The Neumann gap of a polyomino of 23 squares

· · A B C · ·
D E F G H I J
· K L M N O ·
· P Q · · · ·
· R S · · · ·
T U V W · · ·

With ∂ψ/∂n = 0 on the boundary of these 23 unit squares, the continuum −∇² has λ₁ = 0. Bound λ₂. Where does the comparison with a graph lose?

Bounds are rounded outwards (lower ones down, upper ones up). Widths come from the printed bounds.

Let m be the mean of ψ on a square. Over adjacent pairs, Σ(m − m′)² ≤ ∫|∇ψ|², and the variance within the squares is at most ∫|∇ψ|²/π². Adding the variances between and within them gives 1/λ₂ ≤ 1/a + 1/π², where a is the gap of the squares' graph Laplacian.

Dropping BG, CH, KL, LM, MN, NO, PQ, RS and UV leaves a tree. Join every pair of squares by its path. By Cauchy–Schwarz, 23/a is at most the largest total length of the paths through one link.

link | smaller side | sizes | each side's summed distances to it | total length
EF | DEKPRTU | 7, 16 | 16, 40 | 7×16 + 16×16 + 7×40 = 648
FG | GHIJMNO | 7, 16 | 12, 44 | 7×16 + 16×12 + 7×44 = 612
EK | KPRTU | 5, 18 | 10, 57 | 5×18 + 18×10 + 5×57 = 555
FL | LQSVW | 5, 18 | 10, 48 | 5×18 + 18×10 + 5×48 = 510
GH | HIJNO | 5, 18 | 6, 61 | 5×18 + 18×6 + 5×61 = 503
KP | PRTU | 4, 19 | 6, 75 | 4×19 + 19×6 + 4×75 = 490
LQ | QSVW | 4, 19 | 6, 66 | 4×19 + 19×6 + 4×66 = 454
PR | RTU | 3, 20 | 3, 94 | 3×20 + 20×3 + 3×94 = 402
QS | SVW | 3, 20 | 3, 85 | 3×20 + 20×3 + 3×85 = 375
HI | IJO | 3, 20 | 2, 80 | 3×20 + 20×2 + 3×80 = 340
AF | ABC | 3, 20 | 3, 57 | 3×20 + 20×3 + 3×57 = 291
RU | TU | 2, 21 | 1, 114 | 2×21 + 21×1 + 2×114 = 291
SV | VW | 2, 21 | 1, 105 | 2×21 + 21×1 + 2×105 = 273
AB | BC | 2, 21 | 1, 77 | 2×21 + 21×1 + 2×77 = 217
TU | T | 1, 22 | 0, 135 | 22 + 135 = 157
VW | W | 1, 22 | 0, 126 | 22 + 126 = 148
IJ | J | 1, 22 | 0, 101 | 22 + 101 = 123
IO | O | 1, 22 | 0, 101 | 22 + 101 = 123
BC | C | 1, 22 | 0, 98 | 22 + 98 = 120
HN | N | 1, 22 | 0, 84 | 22 + 84 = 106
DE | D | 1, 22 | 0, 71 | 22 + 71 = 93
GM | M | 1, 22 | 0, 71 | 22 + 71 = 93

So a ≥ 23/648 and λ₂ ≥ 0.0353. The full Laplacian has the diagonal (2, 3, 2, 1, 3, 4, 4, 4, 3, 1, 3, 4, 3, 3, 2, 3, 3, 3, 3, 1, 3, 3, 1). With 0.116 taken off it, the pivots are 1.88, 2.35, 1.46, 0.884, 1.75, 2.63, 2.70, 2.50, 2.48, 0.481, 2.14, 2.58, 1.66, 1.19, −0.749, 2.56, 2.56, 2.44, 1.96, 0.884, 1.23, 1.13, 0.0023. Only O's is negative, so a > 0.116 and λ₂ ≥ 0.114. From above, try a bilinear ψ with these corner values:

  ·   ·  −9 −10 −13 −14   ·   ·
 −1  −2  −6  −9 −13 −15 −19 −20
 −2  −1  −2  −6 −11 −16 −18 −20
  ·   6   5   0 −11 −16 −17   ·
  ·  13  13  13   ·   ·   ·   ·
 24  21  20  21  24   ·   ·   ·
 24  23  22  23  24   ·   ·   ·

Summed from A to W, ∫|∇ψ|² = (52 + 76 + 16 + 4 + 84 + 148 + 160 + 84 + 58 + 16 + 300 + 376 + 474 + 150 + 16 + 340 + 724 + 340 + 340 + 34 + 30 + 30 + 34)/6 = 1943/3, ∫ψ² = (2626 + 4594 + 6814 + 82 + 312 + 1264 + 3502 + 6846 + 10432 + 13348 + 294 + 208 + 1992 + 6636 + 10108 + 3250 + 2518 + 10270 + 10270 + 19060 + 16656 + 16656 + 19060)/36 = 83399/18 and ∫ψ = 1/4. Without its mean, ψ gives λ₂ ≤ 0.140. On triangles of diameter h, Crouzeix–Raviart elements with Liu's correction, and conforming linear ones, give these lower and upper bounds:

h | edges | lower | upper | width/upper | time
1 | 153 | 0.122 | 0.140 | 13% | 20 ms
1/2 | 582 | 0.1271 | 0.1340 | 5.1% | 30 ms
1/4 | 2268 | 0.1291 | 0.1318 | 2.0% | 80 ms
1/8 | 8952 | 0.1298 | 0.1310 | 0.92% | 0.6 s (also bounding λ₃ to λ₆)

Test each step on an accurate normalized trial state, of energy 0.1304 (uncertified). Its Σ(m − m′)² is 0.117, which is 90% of that energy. Its means carry 99.0% of the norm, and their Rayleigh quotient on the graph is 0.118, against a ≈ 0.116. The largest jumps in m are 0.13 at LQ, 0.12 at QS, 0.11 at PR and 0.10 at KP.